The hyperfine ground state of a manganese ion with 25 nuclei

A spin 5/2, S₁, has H = Σ A S₁·I (model values, MHz) with 6 × ¹⁴N (I = 1, A = 50), 2 × ¹⁹F (I = 1/2, A = 20), 12 × ¹⁹F (I = 1/2, A = 3), 4 × ¹H (I = 1/2, A = −15) and 1 × ⁵⁵Mn (I = 5/2, A = −60). Bound the lowest energy E₀.

Bounds are rounded outwards (lower ones down, upper ones up), term by term in the sums for δ. Errors come from the printed bounds.

E₀ is at least the sum of the minima of H's parts, and for spins a ≤ b a dot product lies between −a(b+1) and ab. Nucleus by nucleus, E₀ ≥ −6×50×1×(5/2 + 1) − 2×20×(1/2)×(5/2 + 1) − 12×3×(1/2)×(5/2 + 1) − 4×15×(5/2)×(1/2) − 60×(5/2)×(5/2) = −1633.

Call the groups' total spins S₂ to S₆. A star of bonds has no sign problem, so by Perron–Frobenius the ground state has each at its largest size, K = 6×1 = 6 for S₂, 2×1/2 = 1 for S₃, 12×1/2 = 6 for S₄, 4×1/2 = 2 for S₅ and 5/2 for S₆. Lieb–Mattis gives its total spin, S = |6 + 1 + 6 − 2 − 5/2 − 5/2| = 6. The collinear state gives E₀ ≤ −(5/2)×(50×6 + 20×1 + 3×6 + 15×2 + 60×5/2) = −1295, and group by group E₀ ≥ −50×(5/2)×(6 + 1) − 20×1×(5/2 + 1) − 3×(5/2)×(6 + 1) − 15×(5/2)×2 − 60×(5/2)×(5/2) = −1447.5.

Slice the couplings into nested layers, each with one coupling to a sum of spins S(…):
  30 S₁·S₂ ≥ −30×(5/2)×(6 + 1) = −525
  17 S₁·S(2,3) ≥ −17×(5/2)×(7 + 1) = −340
  3 S₁·S(2,3,4) ≥ −3×(5/2)×(13 + 1) = −105
  −15 S₁·S₅ ≥ −15×(5/2)×2 = −75
  −60 S₁·S₆ ≥ −60×(5/2)×(5/2) = −375
So E₀ ≥ −1420.

The negative couplings give at least −450, and the positive ones can be treated better. Split S₁ into 5 spins 1/2, and minimize each alone. For spin 1/2 and A > 0 the ground state has every group up and the central spin down, mixed with single flip-flops. Its energy is −ΣAK/2 − δ, where the secular equation reads δ = Σ A²K/(2ΣAK + 2δ − A). Here 2ΣAK = 676 and A²K = 50²×6 = 15000, 20²×1 = 400, 3²×6 = 54. The right side falls with δ, so upper and lower bounds alternate, starting from half the largest A:
  δ ≤ 25 gives δ ≥ 15000/676 + 400/706 + 54/723 ≥ 22.18 + 0.56 + 0.07 = 22.81
  δ ≥ 22.81 gives δ ≤ 15000/671.62 + 400/701.62 + 54/718.62 ≤ 22.34 + 0.58 + 0.08 = 23
So E₀ ≥ −450 − 5×(676/4 + 23) = −1410.

From above, couple spins of sizes a and b to c (a ⊗ b → c), step by step. In a coupled state Sᵢ acts as gᵢS(X) (projection theorem), with g = 1 at first. Joining X to Y adds the energy G times the product S(X)·S(Y), where G = Σ A gᵢgⱼ over the bonds between them:
  Align S(1,6) to 5: g = 1/2, inner bonds −60×6.25 = −375.
  Align S(2,3) to 7: g = 1/7 for spin 1 and 6/7 for spin 6.
  S(1,6) with S(2,3), 5 ⊗ 7 → 2: product (6 − 30 − 56)/2 = −40, G = 50×(1/2)×(6/7) + 20×(1/7)×(1/2) = 160/7, energy −6400/7; g scales by (30 − 40)/6 = −5/3 and 8/3.
  S(1,2,3,6) with S₄, 2 ⊗ 6 → 8: product (72 − 6 − 42)/2 = 12, G = 3×(−5/6) = −2.5, energy −30; g scales by (6 + 12)/72 = 1/4 and 3/4.
  S(1,2,3,4,6) with S₅, 8 ⊗ 2 → 6: product (42 − 72 − 6)/2 = −18, G = −15×(−5/24) = 3.125, energy −56.25.
So E₀ ≤ −375 − 6400/7 − 30 − 56.25 = −38515/28, with S = 6.

Diagonalizing 3769 states certifies −1398.6 ≤ E₀ ≤ −1398.5 MHz. Measured from the upper end, and relative to the 103.5 that it gains below the collinear state, the errors are 227% for nuclei, 47% for groups, 21% for layers, 11% for δ and 22% for the coupled state. At total Sᶻ = 6, ⟨Sᶻ⟩ ≈ −1.836 for S₁, 4.662 for S₂, 0.846 for S₃, 5.856 for S₄, −1.617 for S₅ and −1.910 for S₆, which add up to it apart from rounding.